Two protons and three neutrons in the 0d5/2 shell with J = 0 and J = 1 pairing: bounds on the lowest I = 1/2, T = 1/2 level

Two protons and three neutrons occupy one j = 5/2 orbit, a finite basis of 12 states, as in the simplest model of ²¹Ne on a ¹⁶O core. In MeV,
H = −n₀ − 0.25 n₁,
where n_J counts the pairs of angular momentum J = 0, …, 5 (isospin 1 for even J, 0 for odd). Bound E, the lowest of the two levels with total spin I = 1/2 and isospin T = 1/2.

Bounds are rounded outwards (lower ones down, upper ones up), and the certificate's collected terms down. Gaps and percentages come from the printed numbers.

⟨H⟩ depends only on the mean n_J ≥ 0, so minimizing it under any conditions that every state obeys bounds E from below. There are 5·4/2 = 10 pairs, so E ≥ 10·(−1) = −10. Written as a sum over pairs, T² fixes Y = n₀ + n₂ + n₄ at T(T + 1)/2 + 3·5·3/8 = 6. Likewise I² fixes X = 2 n₁ + 6 n₂ + 12 n₃ + 20 n₄ + 30 n₅ at I(I + 1) + 5·3·j(j + 1) = 3/4 + 525/4 = 132. These sum rules give −5.40, at n₀ = 27/5, n₄ = 3/5 and n₅ = 4.

The square of the rank-k multipole operator (k = 2, …, 5) can't be negative. Recoupled into pairs, it is G_k = 5 + 2 Σ R_k(J) n_J ≥ 0, with R_k(J) = −6(−1)^J{5/2 5/2 J; 5/2 5/2 k} (a 6j symbol). The isovector one (k ≥ 1) is G′_k = 15 + 2 (Σ_(J even) − 3 Σ_(J odd)) R_k(J) n_J ≥ 0. The SO(5) quasi-spin Casimir gives n₀ = [(5 − v)(13 − v)/4 + t(t + 1) − 3/4]/6 at seniority v and reduced isospin t. State counting allows (v, t) = (3, 1/2) and (5, 1/2), with n₀ = 5/6 and 0, so n₀ ≤ 5/6.

Of these 10 inequalities the minimum violates four. Each step imposes the violated one that raises the bound most. Bounds come from the unrounded minima.
1. Imposing n₀ ≤ 5/6 gives E ≥ −1.65, at n₀ = 5/6, n₁ = 137/42, n₄ = 31/6 and n₅ = 31/42. In its place, G₅ (which was −5.8) would give −3.80, G₃ (which was −5.4) would give −3.87 and G′₁ (which was −13) would give −4.26.
2. G₃ = 5 − (210 n₀ + 66 n₁ − 87 n₂ − 79 n₃ + 95 n₄ − 25 n₅)/105 is −3.22 there. Imposing G₃ ≥ 0 gives E ≥ −1.47, at n₀ = 5/6, n₁ ≈ 2.520, n₂ ≈ 1.484, n₄ ≈ 3.682 and n₅ ≈ 1.480. In its place, G′₂ (which was −2.9) would give −1.57 and G′₅ (which was −0.90) would give −1.58.
Now all 10 hold. For a certificate, subtract the conditions with rounded multipliers, collect terms, and give all 10 pairs the lowest coefficient:
H ≥ H − 0.794 (5/6 − n₀) − 0.0577 G₃ − 0.137 (Y − 6) − 0.00714 (X − 132)
≥ 0.8143 − 0.2276 n₀ − 0.2281 n₁ − 0.2277 n₂ − 0.1291 n₃ − 0.2276 n₄ − 0.2280 n₅
≥ 0.8143 − 10·0.2281 ≥ −1.47.
Leaving out one group at a time, the linear program falls to −2.85 without seniority and to −1.57 without the odd-rank G_k, and can spare the G′_k or the even-rank G_k.

Trial states in this sector bound E from above. One of greatest G₂, with n_J ≈ 0.68, 1.09, 3.04, 1.19, 2.29, 1.72, gives E ≤ −0.95. The best I = 1/2, T = 1/2 vector in 36 determinants (30 ms), with n_J ≈ 0.80, 0.71, 3.12, 1.58, 2.08, 1.71, gives E ≤ −0.98. The best vector's excess of 0.49 MeV over −1.47 comes from the certificate's terms (multiplier times value in the unrounded state), led by 0.0577·5.25 for G₃ (62%), 0.099·1.58 for n₃ (32%) and 0.794·0.0288 for (5/6 − n₀) (5%).

For O of the form a†a†a† (T1) or a†a†a (T2), the three-body terms of O†O + OO† ≥ 0 cancel, which leaves 25 matrix conditions on the n_J, of size ≤ 6. Step 2 violates eleven, above all T2 at rank 1/2 and isospin 1/2. That one implies −55 n₀ − 122 n₁ + 142 n₂ + 254 n₃ − 58 n₄ − 2 n₅ ≥ 0, where step 2 has −359, and this cut alone gives −1.30. With all 25, a minimum (uncertified) has n_J ≈ 0.83, 1.82, 2.05, 0.65, 3.11, 1.53.
conditions | E ≥ | gap | time
sum rules | −5.40 | 442% | <1 ms
linear program | −1.47 | 49% | <1 ms
+ T1 | −1.41 | 43% | 20 ms
+ T2 | −1.29 | 31% | 40 ms
Gaps to the upper bound are shares of the 1 MeV spread of the pair energies. So −1.29 ≤ E ≤ −0.98 MeV, with the lower bound from the T2 row, whose own certificate isn't printed.

Nearby spins have these numbers of levels, two lower bounds and upper bound.
I | levels | linear program | + T1, T2 | E ≤
1/2 | 2 | −1.47 | −1.29 | −0.98
3/2 | 3 | −1.84 | −1.70 | −1.52
5/2 | 4 | −2.34 | −2.24 | −2.14
7/2 | 4 | −1.36 | −1.19 | −1.12
9/2 | 4 | −1.69 | −1.56 | −1.46
11/2 | 3 | −1.22 | −1.05 | −0.95
13/2 | 2 | −1.13 | −0.96 | −0.91
15/2 | 1 | −0.32 | −0.14 | −0.12
The lowest T = 1/2 level lies at or below −2.14. Run on all 9 possible spins, listed or not, the linear program proves that it has I = 5/2, the least bound among the rest being −1.84 at I = 3/2.